Magnetization steps of spins 1/2 on a dodecagonal prism

All 24 sites have spin s = 1/2. H = Σ J Sᵢ·Sⱼ over 36 bonds:
J = 1 on the path 1–2–…–12, the path 13–14–…–24, 1–12, 1–13, 2–14, 3–15, 4–16, 5–17, 6–18, 7–19, 8–20, 9–21, 10–22, 11–23, 12–24, 13–24
Bound the lowest energy E(S) of each total spin. With M the total Sᶻ, which M are provably the ground state's in H − hM?

Bounds on E(S) are rounded outwards (lower ones down, upper ones up). Gaps, steps and percentages come from the printed numbers.

The polarized state has E(12) = 36×0.25 = 9. A magnon Σ uᵢS⁻ᵢ lowers this by ε if εuᵢ = Σⱼ J sⱼ(uᵢ − uⱼ). Here Σⱼ J sⱼ is 1.5 on every site, which leads to ε(ε − 1/2)²(ε − 1)³(ε − 3/2)⁴(ε − 2)³(ε − 5/2)²(ε − 3)(ε² − 2ε + 1/4)²(ε² − 4ε + 13/4)² = 0. The largest ε is 3. Magnons are bosons whose hard cores and SᶻSᶻ repulsion (J > 0) only raise the energy, so E(12 − k) ≥ 9 − 3k, and ε is the saturation field. A mode with this ε has u = 1 on {1,3,5,7,9,11,14,16,18,20,22,24} and −1 on {2,4,6,8,10,12,13,15,17,19,21,23}.

For S = 4, split H − 2M into solvable pieces and their symmetry images, whose minima add up to a lower bound. S(A) sums the spins on the sites A, and a ⊗ b → c gives the sizes of two spins and of their sum. M′ is a piece's own M:
  0.5 S₁·S₂ − 0.5M′ is least at 1/2 ⊗ 1/2 → 0: 0.5×(−0.75) − 0.5×0 = −0.375 [24 images]
  0.5 S(1,14)·S(2,13) − 0.5M′ is least at 1 ⊗ 1 → 0: 0.5×(−2) − 0.5×0 = −1 [12 images]
Bonds in several pieces get their full J: 2×0.5 = 1 on 1–2, 1–13 (and bonds equivalent by symmetry). The pieces' fields total 4×0.5 = 2 on every site. The sum is −24×0.375 − 12×1 = −21, so at M = S, E(S) ≥ −21 + 2S.

A moment bound minimizes ⟨H⟩ requiring only ⟨O†O⟩ ≥ 0 for spin polynomials O of a given degree (at degree 3, scalars and vectors on connected sites), and that S² acts as S(S+1) in the moments used. From degree 2 it also uses two facts about a sector's lowest state: ⟨[H, Sᵢ·Sⱼ×Sₖ]⟩ = 0, and ⟨[O, [H, O]]⟩ ≥ 0 for O = Σ c Sᵢ·Sⱼ. At S = 4 the sizes are 13 (<0.1 s), 789 (4 s) and 1485 (8 s) moments. Certified bounds on E(S), with the pieces retuned for each S:
S | multiplets | magnons ≥ | pieces ≥ | degree 1 ≥ | degree 2 ≥ | degree 3 ≥ | trial ≤
11 | 23 | 6.000 | 6.000 | −10.501 | 5.999 | 5.999 | 6.000
10 | 252 | 3.000 | 3.000 | −13.251 | 2.938 | 3.029 | 3.071
9 | 1748 | 0.000 | 0.000 | −15.751 | 0.073 | 0.189 | 0.279
8 | 8602 | −3.000 | −3.000 | −18.001 | −2.612 | −2.452 | −2.319
7 | 31,878 | −6.000 | −6.000 | −20.001 | −5.072 | −4.852 | −4.687
6 | 92,092 | −9.000 | −9.000 | −21.751 | −7.252 | −7.001 | −6.808
5 | 211,508 | −12.000 | −11.000 | −23.251 | −9.127 | −8.890 | −8.672
4 | 389,367 | −15.000 | −13.000 | −24.501 | −10.714 | −10.506 | −10.269
3 | 572,033 | −18.000 | −15.000 | −25.501 | −12.012 | −11.833 | −11.587
2 | 653,752 | −21.000 | −15.000 | −26.251 | −13.008 | −12.858 | −12.619
1 | 534,888 | −24.000 | −15.000 | −26.751 | −13.676 | −13.570 | −13.366
0 | 208,012 | −27.000 | −15.000 | −27.001 | −13.972 | −13.903 | −13.880

Relative to the spectrum's width, about 9 + 13.88 = 22.88, the worst gaps to the trial energies are 57% for magnons (at S = 0), 15% for pieces (at S = 3), 72% for degree 1 (at S = 11), 2.0% for degree 2 (at S = 5) and 1.1% for degree 3 (at S = 3).

M = S is lowest wherever its trial energy − hS is below the lower bound − hS′ of every other spin S′. That proves these steps below saturation:
  M = 0 between h = 0 and −13.57 + 13.88 = 0.31
  M = 9 between h = 0.279 + 2.452 = 2.731 and 3.029 − 0.279 = 2.75
  M = 10 between h = 3.071 − 0.189 = 2.882 and 6 − 3.071 = 2.929
  M = 11 between h = 6 − 3.029 = 2.971 and 9 − 6 = 3
The widest of these, at M = 0, spans 10% of the saturation field. The table leaves M = 1, 2, 3, 4, 5, 6, 7 and 8 undecided. The graph is bipartite, so Lieb–Mattis gives S = 0 at h = 0 without any numerics.